The anatomy of a DQG certificate for xenon trioxide (XeO₃), (6e, 6o)

The model geometry is C3v, with these bond lengths in Å: each Xe–O 1.75. Angle: O1–Xe–O2 107°. H is the Coulomb Hamiltonian of 6 electrons in the 6 natural orbitals of a ¹A′ CASSCF/def2-SVP (core potential on Xe) solution, with 22 inner orbitals (14 a′, 8 a″) kept full. This finite model is defined by its integrals in double precision, and its lower bounds say nothing about the continuum.

Orbitals (Cs labels; main atomic weights):
1 (a′): π*(Xe–O); O 2p 56%, Xe 5p 38%
2 (a′): σ(Xe–O1); O1 2p 43%, O2/O3 2p 29%
3 (a″): σ(Xe–O2, Xe–O3); O2/O3 2p 67%, Xe 5p 23%
4 (a′): σ*(Xe–O); O 2p 54%, Xe 5p 23%
5 (a′): σ*(Xe–O1); Xe 5p 44%, O1 2p 23%
6 (a″): σ*(Xe–O2, Xe–O3); Xe 5p 44%, O2/O3 2p 37%

The determinant Φ with occupations |222000⟩ lies at −552.1775 hartree. E is H's lowest singlet eigenvalue, in millihartree (mEh) from there, and −E will be called the correlation energy. Which spin and symmetry blocks of the D, Q and G conditions carry the lower bound, and which squares hold its slack?

Energy bounds are rounded outwards (lower ones down, upper ones up). The gaps and percentages that follow come from the printed numbers, except the channels' shares in Φ and Ψ, which are rounded to add up to 100%.

⟨H⟩ is linear in the one- and two-electron density matrices (the moments), so its minimum under conditions that every state obeys is a lower bound, here certified in interval arithmetic. The minimizing moments are called the optimum. With annihilators a, occupations n = a†a and their total N, ⟨B†B⟩ ≥ 0 for any linear combination B of monomials aa (D), a†a† (Q) or a†a (G). For aaa (T1) or a†aa (T2), the three-electron terms cancel in ⟨B†B + BB†⟩ ≥ 0. T2′ is ⟨B†B + CC†⟩ ≥ 0, where C is of type a†aa and B adds single annihilators to it. The moments are spin-invariant, and obey the sum rules ⟨X(N − 6)⟩ = ⟨XS_z⟩ = 0 for X = 1 or a†a. So the 6 electrons form 6 singlet and 9 triplet pairs, as do the 6 holes. The singlet operators are P(p,q) = (a_p↑a_q↓ + a_q↑a_p↓)/√2, P(p,p) = a_p↑a_p↓ and C(p,q) = (a†_p↑a_q↑ + a†_p↓a_q↓)/√2, and the triplets are represented by R(p,q) = a_p↑a_q↑ and M(p,q) = a†_p↑a_q↓. Each condition thus splits into a singlet and a triplet channel, which are matrices with a row for each operator.

Full CI (95 ¹A′ functions) gives a state Ψ with the leading weights |222000⟩ 0.937, |121101⟩ 0.0087, |112110⟩ 0.0087, |211101⟩ 0.0057, |202020⟩ 0.0047, |220002⟩ 0.0047 and occupations 1.963, 1.954, 1.954, 0.053, 0.038, 0.038. Ψ proves E ≤ −72.4033 and is numerically exact, so a lower bound's gap to that is its own slack. DQG gives E ≥ −73.668 in 0.04 s, a gap of 1.2647 mEh, or 1.7% of the correlation energy.

The multipliers found write H − L = Σ w B†B, with L the bound and w ≥ 0 in mEh, up to the sum rules and the spin average. So in Φ the squares add up to −L = 73.668 mEh. These are the largest, with the leading terms of each normalized B (all such details are uncertified).
block | terms of B that annihilate Φ | its other terms | w | ⟨B†B⟩ in Φ | product
G singlet A′ | 0.44 C(2,4) + 0.36 C(4,5) − 0.33 C(1,5) + … | 0.23 C(2,2) − 0.23 C(3,3) + 0.07 C(4,2) − 0.06 C(5,1) + 0.05 C(5,2) + … | 922 | 0.013 | 12.0
G singlet A″ | 0.44 C(3,4) − 0.36 C(4,6) + 0.33 C(1,6) + … | 0.07 C(4,3) + 0.06 C(6,1) − 0.05 C(5,3) + 0.05 C(6,2) | 922 | 0.013 | 12.0
D singlet A′ | 0.66 P(4,4) + 0.51 P(5,5) + 0.51 P(6,6) + … | 0.10 P(2,2) + 0.10 P(3,3) + 0.10 P(1,1) | 237 | 0.030 | 7.11
G triplet A′ | 0.60 M(3,6) − 0.60 M(2,5) + 0.48 M(1,4) + … | 0.10 M(5,2) − 0.10 M(6,3) − 0.10 M(4,1) | 240 | 0.029 | 6.96
That is 52% of the sum.

In Ψ they add up to the gap, and the bound would be exact if every B annihilated Ψ. These are the largest there.
block | terms of B that annihilate Φ | its other terms | w | ⟨B†B⟩ in Ψ | product
G triplet A′ | 0.60 M(3,6) − 0.60 M(2,5) + 0.48 M(1,4) + … | 0.10 M(5,2) − 0.10 M(6,3) − 0.10 M(4,1) | 240 | 0.00070 | 0.168
D singlet A′ | 0.66 P(4,4) + 0.51 P(5,5) + 0.51 P(6,6) + … | 0.10 P(2,2) + 0.10 P(3,3) + 0.10 P(1,1) | 237 | 0.00067 | 0.159
G triplet A″ | 0.46 M(4,6) + 0.38 M(6,4) + 0.28 M(3,1) + … | −0.04 M(4,3) − 0.03 M(6,1) + 0.02 M(5,3) − 0.02 M(6,2) | 523 | 0.00018 | 0.0941
G triplet A′ | 0.46 M(4,5) + 0.38 M(5,4) − 0.28 M(2,1) + … | 0.04 M(4,2) − 0.03 M(5,1) + 0.02 M(5,2) + 0.02 M(6,3) | 523 | 0.00018 | 0.0941
That is 41% of the sum.

Each channel's share of those two sums, over all its squares before rounding, and the bound without it:
channel | rows | in Φ | in Ψ | E ≥ without it | factor on the gap
D singlet | 21 | 18% | 22% | −75.54 | ×2.48
D triplet | 15 | < 1% | < 1% | −73.675 | ×1.01
Q singlet | 21 | 9% | 11% | −74.184 | ×1.41
Q triplet | 15 | < 1% | 1% | −73.674 | ×1.00
G singlet | 36 | 53% | 28% | −117.0 | ×35.3
G triplet | 36 | 20% | 38% | −79.09 | ×5.29

Without the G singlet, the optimum violates G, for example on orbitals 1 [π*(Xe–O)], 2 [σ(Xe–O1)], 3 [σ(Xe–O2, Xe–O3)], 4 [σ*(Xe–O)], 5 [σ*(Xe–O1)] and 6 [σ*(Xe–O2, Xe–O3)]. Take B₁ = a†₆↑a₃↑, B₂ = a†₄↑a₁↑ and B₃ = a†₂↑a₅↑.
rounded mean of | Ψ | optimum
B₁†B₁ = n₃↑(1−n₆↑) = n₃↑ − n₃↑n₆↑ | 0.968 | 0.966
B₂†B₂ = n₁↑(1−n₄↑) = n₁↑ − n₁↑n₄↑ | 0.962 | 0.966
B₃†B₃ = (1−n₂↑)n₅↑ = n₅↑ − n₂↑n₅↑ | 0.010 | 0.034
B₁†B₂ = a†₃↑a₆↑a†₄↑a₁↑ = −a†₃↑a†₄↑a₆↑a₁↑ | 0.006 | 0.000
B₁†B₃ = a†₃↑a₆↑a†₂↑a₅↑ = a†₂↑a†₃↑a₆↑a₅↑ | −0.008 | −0.181
B₂†B₃ = a†₁↑a₄↑a†₂↑a₅↑ = a†₁↑a†₂↑a₅↑a₄↑ | −0.008 | −0.181
For B = B₁ + B₂ + 4B₃, the last column gives ⟨B†B⟩ = 0.966 + 0.966 + 16×0.034 + 2×0.000 − 8×0.181 − 8×0.181 = −0.420, against 1.974 in Ψ.

Without the G triplet, the optimum violates G, for example on orbitals 1 [π*(Xe–O)] and 2 [σ(Xe–O1)]. Take B₁ = a†₂↑a₁↓, B₂ = a†₁↑a₂↓ and B₃ = a†₂↑a₂↓.
rounded mean of | Ψ | optimum
B₁†B₁ = n₁↓(1−n₂↑) = n₁↓ − n₁↓n₂↑ | 0.0166 | 0.0089
B₂†B₂ = (1−n₁↑)n₂↓ = n₂↓ − n₁↑n₂↓ | 0.0120 | 0.0057
B₃†B₃ = (1−n₂↑)n₂↓ = n₂↓ − n₂↑n₂↓ | 0.0100 | 0.0031
B₁†B₂ = a†₁↓a₂↑a†₁↑a₂↓ = −a†₁↑a†₁↓a₂↓a₂↑ | −0.0071 | −0.0073
B₁†B₃ = (1 − n₂↑)a†₁↓a₂↓ | 0.0048 | 0.0045
B₂†B₃ = −n₂↓a†₂↑a₁↑ | 0.0048 | 0.0045
For B = B₁ + B₂ − B₃, the last column gives ⟨B†B⟩ = 0.0089 + 0.0057 + 0.0031 − 2×0.0073 − 2×0.0045 − 2×0.0045 = −0.0149, against 0.0052 in Ψ.

Without the D singlet, the optimum violates D, for example on orbitals 1 [π*(Xe–O)], 5 [σ*(Xe–O1)] and 6 [σ*(Xe–O2, Xe–O3)]. Take B₁ = a₁↓a₁↑, B₂ = a₅↓a₅↑ and B₃ = a₆↓a₆↑.
rounded mean of | Ψ | optimum
B₁†B₁ = n₁↑n₁↓ | 0.969 | 0.978
B₂†B₂ = n₅↑n₅↓ | 0.009 | 0.007
B₃†B₃ = n₆↑n₆↓ | 0.009 | 0.007
B₁†B₂ = a†₁↑a†₁↓a₅↓a₅↑ | −0.040 | −0.069
B₁†B₃ = a†₁↑a†₁↓a₆↓a₆↑ | −0.040 | −0.069
B₂†B₃ = a†₅↑a†₅↓a₆↓a₆↑ | 0.003 | −0.009
For B = B₁ + 5B₂ + 5B₃, the last column gives ⟨B†B⟩ = 0.978 + 25×0.007 + 25×0.007 − 10×0.069 − 10×0.069 − 50×0.009 = −0.502, against 0.769 in Ψ.

Without the Q singlet, the optimum violates Q, for example on orbitals 2 [σ(Xe–O1)], 3 [σ(Xe–O2, Xe–O3)] and 5 [σ*(Xe–O1)]. Take B₁ = a†₅↑a†₅↓, B₂ = a†₂↑a†₂↓ and B₃ = a†₃↑a†₃↓.
rounded mean of | Ψ | optimum
B₁†B₁ = (1−n₅↑)(1−n₅↓) = 1 − n₅↑ − n₅↓ + n₅↑n₅↓ | 0.9709 | 0.9729
B₂†B₂ = (1−n₂↑)(1−n₂↓) = 1 − n₂↑ − n₂↓ + n₂↑n₂↓ | 0.0130 | 0.0080
B₃†B₃ = (1−n₃↑)(1−n₃↓) = 1 − n₃↑ − n₃↓ + n₃↑n₃↓ | 0.0130 | 0.0080
B₁†B₂ = a₅↓a₅↑a†₂↑a†₂↓ = a†₂↑a†₂↓a₅↓a₅↑ | −0.0694 | −0.0822
B₁†B₃ = a₅↓a₅↑a†₃↑a†₃↓ = a†₃↑a†₃↓a₅↓a₅↑ | −0.0251 | −0.0453
B₂†B₃ = a₂↓a₂↑a†₃↑a†₃↓ = a†₃↑a†₃↓a₂↓a₂↑ | 0.0047 | −0.0042
For B = B₁ + 6B₂ + 4B₃, the last column gives ⟨B†B⟩ = 0.9729 + 36×0.0080 + 16×0.0080 − 12×0.0822 − 8×0.0453 − 48×0.0042 = −0.1615, against 0.8389 in Ψ.

Dropping a single symmetry block of G gives these lower bounds, and factors on the gap.
symmetry | rows | singlet | triplet
A′ | 20 | −103.7 (×24.7) | −77.79 (×4.26)
A″ | 16 | −88.32 (×12.6) | −75.01 (×2.06)

Adding three-index channels to DQG, one at a time:
added | rows | E ≥ | gap closed | seconds
T1 doublet | 70 | −72.5658 | 87% | 0.07
T1 quartet | 20 | −73.443 | 18% | 0.05
T2′ doublet | 222 | −72.4083 | 99.6% | 0.3
T2′ quartet | 90 | −72.626 | 82% | 0.08
all four | 402 | −72.4081 | 99.6% | 0.4